Which solvable potential comes closest to an ion with a frozen exponential core?

In the continuum in three dimensions, H = −½∇² + V(r) in atomic units, with V(r) = −2/r − 2(1/r + 1)e^(−2r). With n radial nodes, bound the levels (n = 0, ℓ = 0), (n = 1, ℓ = 0), (n = 1, ℓ = 1) and (n = 2, ℓ = 0) by pointwise comparison with solvable potentials. Errors, in brackets, are relative to the binding energy.

Bounds are rounded outwards (lower ones down, upper ones up). Errors and the gap come from the printed numbers.

Let U be V plus the centrifugal term. If U − W ≥ c everywhere, min–max puts each level above c plus W's level, and U − W ≤ c puts it below. Each c is proved in interval arithmetic, for rounded parameters. Only some of the forms tried are listed. On each side the last is the best, leaving aside any that barely improves on a simpler one. Errors are measured from the middle of the node count's interval.

For n = 0, ℓ = 0, U = −2/r − 2(1/r + 1)e^(−2r), and a validated node count gives −6.1463 < E < −6.1462.
- The Coulomb form, W = ½[s(s − 1)/r² − b/r], has the level ½[−b²/(2n + 2s)²]. With s = 1 and b = 8: W = −4/r and U − W ≥ 0, tightest at r = ∞. Adding ½[−(8/2)²] ≈ −8.000 gives E ≥ −8.00 (30%).
- Kratzer, with s = 0.95 and b = 7.13: W = −0.02375/r² − 3.565/r and U − W ≥ −0.007, tightest at r ≈ 0.11 and ∞. Adding ½[−(7.13/1.9)²] ≈ −7.041 gives E ≥ −7.05 (15%).
- The Eckart form, W = ½[s(s − 1)α²/sinh²(αr) − bα coth(αr)], has the level ½[−b²/(2n + 2s)² − α²(n + s)²] if b > 2α(n + s)². With α = 0.74, s = 1 and b = 8.03: W = −2.9711 coth(0.74r) and U − W ≥ 2.177, tightest at r ≈ 0.22. Adding ½[−(8.03/2)² − 0.74²] ≈ −8.3339 gives E ≥ −6.157 (0.17%).
- Coulomb, with s = 1 and b = 7.94: W = −3.97/r and U − W ≤ 1.8148, tightest at r ≈ 0.25. Adding ½[−(7.94/2)²] ≈ −7.8805 gives E ≤ −6.065 (1.3%).
- Eckart, with α = 0.5, s = 1 and b = 7.99: W = −1.9975 coth(0.5r) and U − W ≤ 1.9985, tightest at r ≈ 0.23 and ∞. Adding ½[−(7.99/2)² − 0.5²] ≈ −8.1050 gives E ≤ −6.106 (0.65%).
- From above, the search found no gain from moving s away from 1 in the Coulomb form.
The gap is 0.83%. This is how far the two best curves lie from U:
r | 0.072 | 0.17 | 0.34 | 0.6 | 0.97
probability inside r | 2% | 15% | 50% | 85% | 98%
Eckart, below | 0.0777 | 0.0031 | 0.0043 | 0.0090 | 0.0042
Eckart, above | 0.0504 | 0.0039 | 0.0112 | 0.0813 | 0.2075

For n = 1, ℓ = 0, U = −2/r − 2(1/r + 1)e^(−2r), and a validated node count gives −0.8518 < E < −0.8517.
- Eckart, with α = 0.63, s = 0.99 and b = 7.88: W = −0.001964655/sinh²(0.63r) − 2.4822 coth(0.63r) and U − W ≥ 1.8603, tightest at r ≈ 1.8. Adding ½[−(7.88/3.98)² − 1.2537²] ≈ −2.7459 gives E ≥ −0.886 (4.0%).
- Coulomb, with s = 1 and b = 6.03: W = −3.015/r and U − W ≤ 0.5181, tightest at r ≈ 1.3. Adding ½[−(6.03/4)²] ≈ −1.1363 gives E ≤ −0.618 (27%).
- Eckart, with α = 0.26, s = 1 and b = 6.66: W = −0.8658 coth(0.26r) and U − W ≤ 0.8682, tightest at r ≈ 1.1 and ∞. Adding ½[−(6.66/4)² − 0.52²] ≈ −1.5213 gives E ≤ −0.653 (23%).

For n = 1, ℓ = 1, U = −2/r − 2(1/r + 1)e^(−2r) + 1/r², and a validated node count gives −0.2719 < E < −0.2718.
- Kratzer, with s = 1.4 and b = 3.64: W = 0.28/r² − 1.82/r and U − W ≥ −0.0113, tightest at r ≈ 0.85 and 8.0. Adding ½[−(3.64/4.8)²] ≈ −0.2875 gives E ≥ −0.299 (10%).
- Eckart, with α = 0.17, s = 1.65 and b = 4.59: W = 0.015497625/sinh²(0.17r) − 0.39015 coth(0.17r) and U − W ≥ 0.1873, tightest at r ≈ 0.65 and 5.0. Adding ½[−(4.59/5.3)² − 0.4505²] ≈ −0.4765 gives E ≥ −0.290 (6.7%).
- The oscillator form, W = ½[s(s − 1)/r² + b²r²], has the level ½[b(4n + 2s + 1)]. With s = 2 and b = 0.0448: W = 1/r² + 0.00100352r² and U − W ≤ −0.3003, tightest at r ≈ 10. Adding ½[0.0448·9] ≈ 0.2016 gives E ≤ −0.098 (64%).
- Coulomb, with s = 2 and b = 4.03: W = 1/r² − 2.015/r and U − W ≤ 0.0031, tightest at r ≈ 4.4. Adding ½[−(4.03/6)²] ≈ −0.2256 gives E ≤ −0.222 (18%).

For n = 2, ℓ = 0, U = −2/r − 2(1/r + 1)e^(−2r), and a validated node count gives −0.3030 < E < −0.3029.
- Eckart, with α = 0.31, s = 0.95 and b = 7.34: W = −0.002282375/sinh²(0.31r) − 1.1377 coth(0.31r) and U − W ≥ 0.8424, tightest at r ≈ 0.15 and 4.5. Adding ½[−(7.34/5.9)² − 0.9145²] ≈ −1.1920 gives E ≥ −0.350 (16%).
- Coulomb, with s = 1 and b = 4.03: W = −2.015/r and U − W ≤ 0.0031, tightest at r ≈ 4.4. Adding ½[−(4.03/6)²] ≈ −0.2256 gives E ≤ −0.222 (27%).

By these comparisons, the step from (n = 2, ℓ = 0) up to (n = 1, ℓ = 1) is between −0.07 and 0.13, which leaves their order open.